Ising model on the hcp lattice, with J₁, J₁′, J₂, J₃, J₅ and J₆

The infinite hcp lattice consists of the integer points (x, y, z) with x − y ≡ 0 mod 3 for even z and x − y ≡ 1 mod 3 for odd z, with metric R² = x² + xy + y² + 2z². Each site has a spin σ = ±1, and H = Σ J σᵢσⱼ, counting each pair once, with couplings labelled by symmetry class.

class | R² | example | pairs per site
1 | 3 | (0,0,0) to (1,1,0), Δz = 0 | 3
1′ | 3 | (0,0,0) to (1,0,1), Δz = ±1 | 3
2 | 6 | (0,0,0) to (0,2,1) | 3
3 | 8 | (0,0,0) to (0,0,2) | 1
5 | 11 | (0,0,0) to (1,1,2) | 6
6 | 12 | (0,0,0) to (2,2,0) | 3

Bound the ground-state energy per site, E₀, for (J₁, J₁′, J₂, J₃, J₅, J₆) = (8, −3, −3, −2, 2, 1), (4, 3, 1, 1, 1, 1), (12, −9, −8, 6, 1, 2) and (4, 1, −4, 4, 2, 4).

With spatial averages C = ⟨σᵢσⱼ⟩, the energy per site is E = 3J₁C₁ + 3J₁′C₁′ + 3J₂C₂ + J₃C₃ + 6J₅C₅ + 3J₆C₆. An inequality that holds in every state of a small cluster can be averaged over all the cluster's symmetry images. That makes it a linear constraint on these moments in any configuration, periodic or not. Below, a, b, c, … are the values on a cluster's sites, in order, and brackets give the classes of their pairs. Each step adds a constraint that the last optimum violates, and minimizes E again. The steps were picked from a wider search, with the final certificate known.

For (8, −3, −3, −2, 2, 1), E = 24C₁ − 9C₁′ − 9C₂ − 2C₃ + 12C₅ + 3C₆. Term by term, E ≥ −59 at the moments (C₁, C₁′, C₂, C₃, C₅, C₆) = (−1, 1, 1, 1, −1, −1).
On the triangle a (0,2,−1), b (0,0,0), c (1,0,1) [bc in class 1′; ab in 2; ac in 5], ⟨(a−b+c)²⟩ = 3 − 2C₁′ − 2C₂ + 2C₅ ≥ 1, as the sum is odd, so L₁ = 1 − C₁′ − C₂ + C₅ ≥ 0. It was −2 at the last optimum; now linear programming gives E ≥ −41 at (−1, 1, −1, 1, −1, −1).
On the equilateral triangle a (0,0,0), b (1,1,0), c (−1,2,0) [all pairs in class 1], (a+b+c)² ≥ 1 gives L₂ = 1 + 3C₁ ≥ 0. It was −2; now E ≥ −25 at (−1/3, 1, −1, 1, −1, −1).
On (0,0,0), (2,2,0), (1,1,2) [ac, bc in 5; ab in 6], (a+b+c)² ≥ 1 gives L₃ = 1 + 2C₅ + C₆ ≥ 0. It was −2; now E ≥ −22 at (−1/3, 1, 0, 1, 0, −1).
On (0,0,0), (1,0,1), (1,1,2) [ab, bc in 1′; ac in 5], (a−b+c)² ≥ 1 gives L₄ = 1 − 2C₁′ + C₅ ≥ 0. It was −1, but (−1/3, 1/2, 1/2, 1, 0, −1) still reaches −22.
On (0,0,0), (2,2,0), (0,2,1) [ac, bc in 2; ab in 6], (a+b−c)² ≥ 1 gives L₅ = 1 − 2C₂ + C₆ ≥ 0. It was −1; now E ≥ −21 at (−1/3, 1/3, 1/3, 1, −1/3, −1/3).
On a (0,0,0), b (1,1,0), c (−1,2,0), d (1,0,1), e (0,2,1) [ab, ac, bc, de in 1; ad, bd, be, ce in 1′; ae, cd in 2], ⟨(a+b+c−d−e)²⟩ = 5 + 8C₁ − 8C₁′ − 4C₂ ≥ 1, so L₆ = 1 + 2C₁ − 2C₁′ − C₂ ≥ 0. It was −2/3; now E ≥ −61/3 at (−1/3, −1/9, 5/9, 1, −5/9, 1/9).
On (0,0,0), (−1,2,0), (1,1,2) [ab in 1; ac, bc in 5], (a+b+c)² ≥ 1 gives L₇ = 1 + C₁ + 2C₅ ≥ 0. It was −4/9; now E ≥ −18 at (−1/3, 0, 1/3, 1, −1/3, −1/3).
The certificate is E + 18 = (13/4)L₂ + (3/4)L₃ + (9/4)L₅ + (9/2)L₆ + (21/4)L₇ + 2(1 − C₃), in which no term is negative. From above, a search of periodic cells suggests σ = −1 only where x + y ≡ 0, 1, 3, 6 mod 8 (16-site cell). Per cell 32 of 48, 24 of 48, 16 of 48, 0 of 16, 64 of 96 and 32 of 48 pairs are antiparallel, which matches the optimum, so E₀ = −18.
Relative to the ordering energy (a uniformly random configuration’s energy minus this one’s), 18, the gap went 228%, 128%, 39%, 22%, 22%, 17%, 13%, 0, and dropping one constraint reopens it to 36% (L₂), 2.8% (L₃), 17% (L₅), 17% (L₆) or 13% (L₇). For general couplings the multipliers are (4J₁ + 3J₁′ + 2J₂ − 4J₅ + 4J₆)/4 on L₂, (6J₂ + 12J₆ − 3J₁′)/4 on L₃, (3J₁′ − 6J₂)/4 on L₅, −3J₁′/2 on L₆, (3J₁′ − 6J₂ + 12J₅ − 12J₆)/4 on L₇ and −J₃ on (1 − C₃). Varying J₂ alone, the proof holds for −7/2 ≤ J₂ ≤ −3/2. Below −7/2 the structure is beaten by σ = −1 only where x + y ≡ 0 mod 2 (4-site cell, B19 order), with moments (−1/3, −1/3, 1, 1, −1/3, 1). Above −3/2 it is beaten by σ = −1 only where y ≡ 0, 1 mod 4 (8-site cell), with moments (−1/3, 1/3, −1/3, 1, −1/3, −1/3).

For (4, 3, 1, 1, 1, 1), E = 12C₁ + 9C₁′ + 3C₂ + C₃ + 6C₅ + 3C₆. With L₁ to L₇, E ≥ −20 at (−1/3, −1, −1, −1, −1/3, −1/3).
On the sites of L₄, (a+b+c)² ≥ 1 gives L₈ = 1 + 2C₁′ + C₅ ≥ 0. It was −4/3; now E ≥ −31/2 at (−1/3, −1/2, −1, −1, 0, −1).
On the sites of L₅, (a+b+c)² ≥ 1 gives L₉ = 1 + 2C₂ + C₆ ≥ 0. It was −2; now E ≥ −25/2 at (−1/3, −1/2, 0, −1, 0, −1).
On (4,−2,0), (0,0,0), (2,2,0) [all pairs in class 6], (a+b+c)² ≥ 1 gives L₁₀ = 1 + 3C₆ ≥ 0. It was −2; now E ≥ −12 at (−1/3, −1/3, −1/3, −1, −1/3, −1/3).
On (0,0,0), (0,2,1), (0,0,2) [ab, bc in 2; ac in 3], (a+b+c)² ≥ 1 gives L₁₁ = 1 + 2C₂ + C₃ ≥ 0. It was −2/3; now E ≥ −34/3 at (−1/3, −1/3, −1/3, −1/3, −1/3, −1/3).
On a (1,0,−1), b (0,0,0), c (1,1,0), d (−1,1,1), e (0,2,1) [bc, de in 1; ab, ac, bd, ce in 1′; be, cd in 2; ad, ae in 5], ⟨(a+b+c+d+e)²⟩ = 5 + 4C₁ + 8C₁′ + 4C₂ + 4C₅ ≥ 1, so L₁₂ = 1 + C₁ + 2C₁′ + C₂ + C₅ ≥ 0. It was −2/3; now E ≥ −10 at (−1/3, −1/3, 1/3, −1, −1/3, −1/3).
On a (2,−1,0), b (0,0,0), c (1,1,0), d (1,0,1), e (0,0,2), f (1,1,2) [ab, ac, bc, ef in 1; ad, bd, cd, de, df in 1′; be, cf in 3; ae, af, bf, ce in 5], ⟨(2a+b+c+d+e+f)²⟩ = 9 + 12C₁ + 12C₁′ + 4C₃ + 12C₅ ≥ 1, so L₁₃ = 2 + 3C₁ + 3C₁′ + C₃ + 3C₅ ≥ 0. It was −2; now E ≥ −8 at (−1/3, −1, 1/3, −1, 1, −1/3).
The certificate is E + 8 = 2L₂ + L₁₀ + 3L₁₂ + L₁₃. Take σ = −1 only where y + 2z ≡ 0, 1 mod 4 (8-site cell). Per cell 16 of 24, 16 of 24, 8 of 24, 0 of 8, 32 of 48 and 16 of 24 pairs are antiparallel, and the moments are (−1/3, −1/3, 1/3, 1, −1/3, −1/3), so E₀ = −8.
Relative to the ordering energy, 8, the gap went 150%, 94%, 56%, 50%, 42%, 25%, 0, and dropping one constraint reopens it to 50% (L₂), 25% (L₁₀), 25% (L₁₂) or 25% (L₁₃). The simpler choice of σ = −1 only where 2x − z ≡ 0, 2, 5 mod 6 (6-site cell) has moments (−1/3, −1/9, −1/9, −1/3, 1/3, −1/3), so the certificate's nonzero terms are L₁₂ = 2/3 and L₁₃ = 4/3, and it lies 3·(2/3) + 4/3 = 10/3 above the lower bound.

For (12, −9, −8, 6, 1, 2), E = 36C₁ − 27C₁′ − 24C₂ + 6C₃ + 6C₅ + 6C₆. With L₁ to L₁₃, E ≥ −57/2 at (−1/6, 1/6, 1/3, −1, −1/3, −1/3).
On a (0,0,0), b (2,−2,1), c (−2,0,1), d (0,2,1), e (0,0,2) [ab, ac, ad, be, ce, de in 2; ae in 3; bc, bd, cd in 6], ⟨(b+c+d−a−e)²⟩ = 5 − 12C₂ + 2C₃ + 6C₆ ≥ 1, so L₁₄ = 2 − 6C₂ + C₃ + 3C₆ ≥ 0. It was −2; now E ≥ −103/4 at (−1/4, 1/4, 0, −1, −1/3, −1/3).
On a (0,0,0), b (1,1,0), c (−1,2,0), d (1,0,1), e (−1,1,1), f (0,2,1), g (0,0,2) [ab, ac, bc, de, df, ef in 1; ad, ae, bd, bf, ce, cf, dg, eg in 1′; af, be, cd, fg in 2; ag in 3; bg, cg in 5], ⟨(a+b+c−d−e−f+g)²⟩ = 7 + 12C₁ − 16C₁′ − 8C₂ + 2C₃ + 4C₅ ≥ 1, so L₁₅ = 3 + 6C₁ − 8C₁′ − 4C₂ + C₃ + 2C₅ ≥ 0. It was −13/6; now E ≥ −41/2 at (−1/3, 1/6, 0, −1, 2/3, −1/3).
On the sites of L₃, (a+b−c)² ≥ 1 gives L₁₆ = 1 − 2C₅ + C₆ ≥ 0. It was −2/3; now E ≥ −81/4 at (−1/3, 1/12, 0, −1, 1/3, −1/3).
On a (0,0,0), b (1,1,0), c (1,0,1), d (−1,1,1), e (0,2,1), f (0,0,2), g (1,1,2) [ab, cd, ce, de, fg in 1; ac, ad, bc, be, cf, cg, df, eg in 1′; ae, bd, dg, ef in 2; af, bg in 3; ag, bf in 5], ⟨(a+b−c−d−e+f+g)²⟩ = 7 + 10C₁ − 16C₁′ − 8C₂ + 4C₃ + 4C₅ ≥ 1, so L₁₇ = 3 + 5C₁ − 8C₁′ − 4C₂ + 2C₃ + 2C₅ ≥ 0. It was −2/3; now E ≥ −59/3 at (−1/3, 1/9, 1/9, −1/3, 1/3, −1/3).
The certificate is E + 59/3 = (133/24)L₂ + (1/8)L₁₀ + (7/4)L₁₄ + (5/2)L₁₅ + (3/8)L₁₆ + (7/8)L₁₇. Take σ = +1 only where y + z ≡ 0 mod 3 (6-site cell). Per cell 12 of 18, 8 of 18, 8 of 18, 4 of 6, 12 of 36 and 12 of 18 pairs are antiparallel, which matches the optimum, so E₀ = −59/3.
Relative to the ordering energy, 59/3, the gap went 45%, 31%, 4.2%, 3.0%, 0, and dropping one constraint reopens it to 22% (L₂), 0.85% (L₁₀), 12% (L₁₄), 5.9% (L₁₅) or 3.0% (L₁₇). Dropping just L₁₆ costs nothing. As C₅ = 1/3 + (1/6)L₁₀ − (1/2)L₁₆, any configuration within ε of E₀ has 1/3 − (4/3)ε ≤ C₅ ≤ 1/3 + (4/3)ε.

For (4, 1, −4, 4, 2, 4), E = 12C₁ + 3C₁′ − 12C₂ + 4C₃ + 12C₅ + 12C₆. With L₁ to L₁₇, E ≥ −125/9 at (−1/3, −1/27, 5/27, 1/9, −1/3, −1/3).
On a (2,−1,0), b (0,0,0), c (1,1,0), d (1,0,1), e (2,−1,2), f (0,0,2), g (1,1,2) [ab, ac, bc, ef, eg, fg in 1; ad, bd, cd, de, df, dg in 1′; ae, bf, cg in 3; af, ag, be, bg, ce, cf in 5], ⟨(a+b+c+d+e+f+g)²⟩ = 7 + 12C₁ + 12C₁′ + 6C₃ + 12C₅ ≥ 1, so L₁₈ = 1 + 2C₁ + 2C₁′ + C₃ + 2C₅ ≥ 0. It was −8/27; now E ≥ −173/13 at (−1/3, −1/39, 3/13, 5/13, −1/3, −1/3).
On a (0,0,0), b (1,1,0), c (−1,2,0), d (1,0,1), e (−1,1,1), f (0,2,1), g (0,0,2), k (1,1,2), l (−1,2,2) [ab, ac, bc, de, df, ef, gk, gl, kl in 1; ad, ae, bd, bf, ce, cf, dg, dk, eg, el, fk, fl in 1′; af, be, cd, dl, ek, fg in 2; ag, bk, cl in 3; ak, al, bg, bl, cg, ck in 5], ⟨(a+b+c−d−e−f+g+k+l)²⟩ = 9 + 18C₁ − 24C₁′ − 12C₂ + 6C₃ + 12C₅ ≥ 1, so L₁₉ = 4 + 9C₁ − 12C₁′ − 6C₂ + 3C₃ + 6C₅ ≥ 0. It was −12/13; now E ≥ −53/4 at (−1/3, −1/12, 1/4, 1/2, −1/3, −1/3).
The certificate is E + 53/4 = (41/16)L₂ + (63/16)L₃ + (3/4)L₁₀ + (31/16)L₁₄ + (15/8)L₁₈ + (1/16)L₁₉. Take σ = −1 only where 2x + 2y + 3z ≡ 0, 1, 3, 4, 7, 10, 13, 14 mod 16 (16-site cell). Per cell 32 of 48, 26 of 48, 18 of 48, 4 of 16, 64 of 96 and 32 of 48 pairs are antiparallel, which matches the optimum, so E₀ = −53/4.
Relative to the ordering energy, 53/4, the gap went 4.8%, 0.44%, 0, and dropping one constraint reopens it to 5.7% (L₂), 7.9% (L₁₀), 6.5% (L₁₄), 3.1% (L₁₈) or 0.44% (L₁₉). Dropping just L₃ costs nothing. As C₅ = −1/3 + (1/2)L₃ − (1/6)L₁₀, any configuration within ε of E₀ has −1/3 − (2/9)ε ≤ C₅ ≤ −1/3 + (8/63)ε.

The searches whose results were kept took 1 s.